Testing whether energies add for a three-term power-law potential in two dimensions

(a) A particle in two dimensions has H = −∇² + V with V = r² + r/4 + 4/r² (ħ²/2m = 1). E₀ is its lowest energy. The ground state has no node, so work among radial states. Here ∇²ψ = ψ″ + ψ′/r, with weight r. Let e₁ and e₂ be the corresponding energies with V replaced by V₁ = r² and by V₂ = r/4 + 4/r². Prove or refute the claim E₀ ≥ e₁ + e₂.
(b) A particle in two dimensions has H = −∇² + V with V = r² + r/4 + 16/r² (ħ²/2m = 1). E₀ is its lowest energy with angular momentum ℓ = 3. Writing ψ = r³e^(3iθ)f(r) makes f a radial function in 8 dimensions, with ∇²f = f″ + 7f′/r and weight r⁷. Let e₁ and e₂ be the corresponding energies with V replaced by V₁ = r² and by V₂ = r/4 + 16/r². Prove or refute the claim E₀ ≥ e₁ + e₂.

Bounds are rounded outwards (lower ones down, upper ones up). Percentages and bounds on e₁ + e₂ come from the rounded numbers as printed.

(a) Adding the two Hamiltonians counts the kinetic energy twice, so the claim is not automatic. For real W(r), integrating ‖ψ′ + Wψ‖² by parts gives H = A†A + U, with A = d/dr + W and U = V + div W − W², where div W = W′ + W/r (it is enough to treat ψ that vanish near r = 0). As A†A ≥ 0, H ≥ inf U, and a number lies under U if the difference can be written with no negative term.

For V₁. Take ψ = φ = e^(−r²/2), so that ψ′/φ = −r. Averaging over the normalized φ², ⟨rⁿ⁺²⟩/⟨rⁿ⟩ = (n + 2)/2, so ⟨r²⟩ = 1. Then
  kinetic = ⟨r²⟩ = 1
  potential = ⟨r²⟩ = 1
and e₁ ≤ 1 + 1 = 2.

For V₂. The state ψ = r² e^(−a²r²/2) has ⟨rⁿ⁺²⟩/⟨rⁿ⟩ = (n + 6)/(2a²) and ⟨r⟩ = 15√π/(16a), and kinetic energy a². So ⟨H⟩ = a² + 15√π/(64a) + 2a², which has a minimum near a = 0.411, and a = 2/5 gives e₂ ≤ 4/25 + 75√π/128 + 8/25 = 12/25 + 75√π/128 < 1.52.

For V. With W = ar, U = (1 − a²)r² + r/4 + 2a + 4/r², and inf U is largest near a = 0.466. For W = r/2,
  div W = 1 and W² = r²/4
  U = 3r²/4 + r/4 + 1 + 4/r²
  r²(U − 29/6) = 3r⁴/4 + r³/4 − 23r²/6 + 4 = (r − 3/2)²(3r²/4 + 5r/2 + 5/12) + (25/16)(r − 7/5)² ≥ 0
so E₀ ≥ 29/6 > 4.83.

So e₁ + e₂ ≤ 3.52 < 4.83 ≤ E₀, and the claim is true here. Numerically (uncertified) e₁ ≈ 2.000, e₂ ≈ 1.515 and E₀ ≈ 6.412, so the sum is off by 141% of the zero-point energy (2.06).

(b) For real W(r), integrating ‖f′ + Wf‖² by parts gives H = A†A + U, with A = d/dr + W and U = V + div W − W², where div W = W′ + 7W/r (it is enough to treat f that vanish near r = 0).

For V₁. Take f = φ = e^(−r²/2), so that f′/φ = −r. Averaging over the normalized φ², ⟨rⁿ⁺²⟩/⟨rⁿ⟩ = (n + 8)/2, so ⟨r²⟩ = 4. Then
  kinetic = ⟨r²⟩ = 4
  potential = ⟨r²⟩ = 4
and e₁ ≤ 4 + 4 = 8.

For V₂. The state f = r² e^(−a²r²/2) has ⟨rⁿ⁺²⟩/⟨rⁿ⟩ = (n + 12)/(2a²) and ⟨r⟩ = 693√π/(512a), and kinetic energy 14a²/5. So ⟨H⟩ = 14a²/5 + 693√π/(2048a) + 16a²/5, which has a minimum near a = 0.368, and a = 3/8 gives e₂ ≤ 63/160 + 231√π/256 + 9/20 < 2.45.

For V. With W = ar, U = (1 − a²)r² + r/4 + 8a + 16/r², and inf U is largest near a = 0.726. For W = 2r/3,
  div W = 16/3 and W² = 4r²/9
  U = 5r²/9 + r/4 + 16/3 + 16/r²
  r²(U − 1133/96) = 5r⁴/9 + r³/4 − 207r²/32 + 16 = (r − 9/4)²(5r²/9 + 11r/4 + 99/32) + 173/512 ≥ 0
so E₀ ≥ 1133/96 > 11.80.

So e₁ + e₂ ≤ 10.45 < 11.80 ≤ E₀, and the claim is true here. Numerically (uncertified) e₁ ≈ 8.000, e₂ ≈ 2.440 and E₀ ≈ 12.596, so the sum is off by 53% of the height above the bottom of the well (4.10).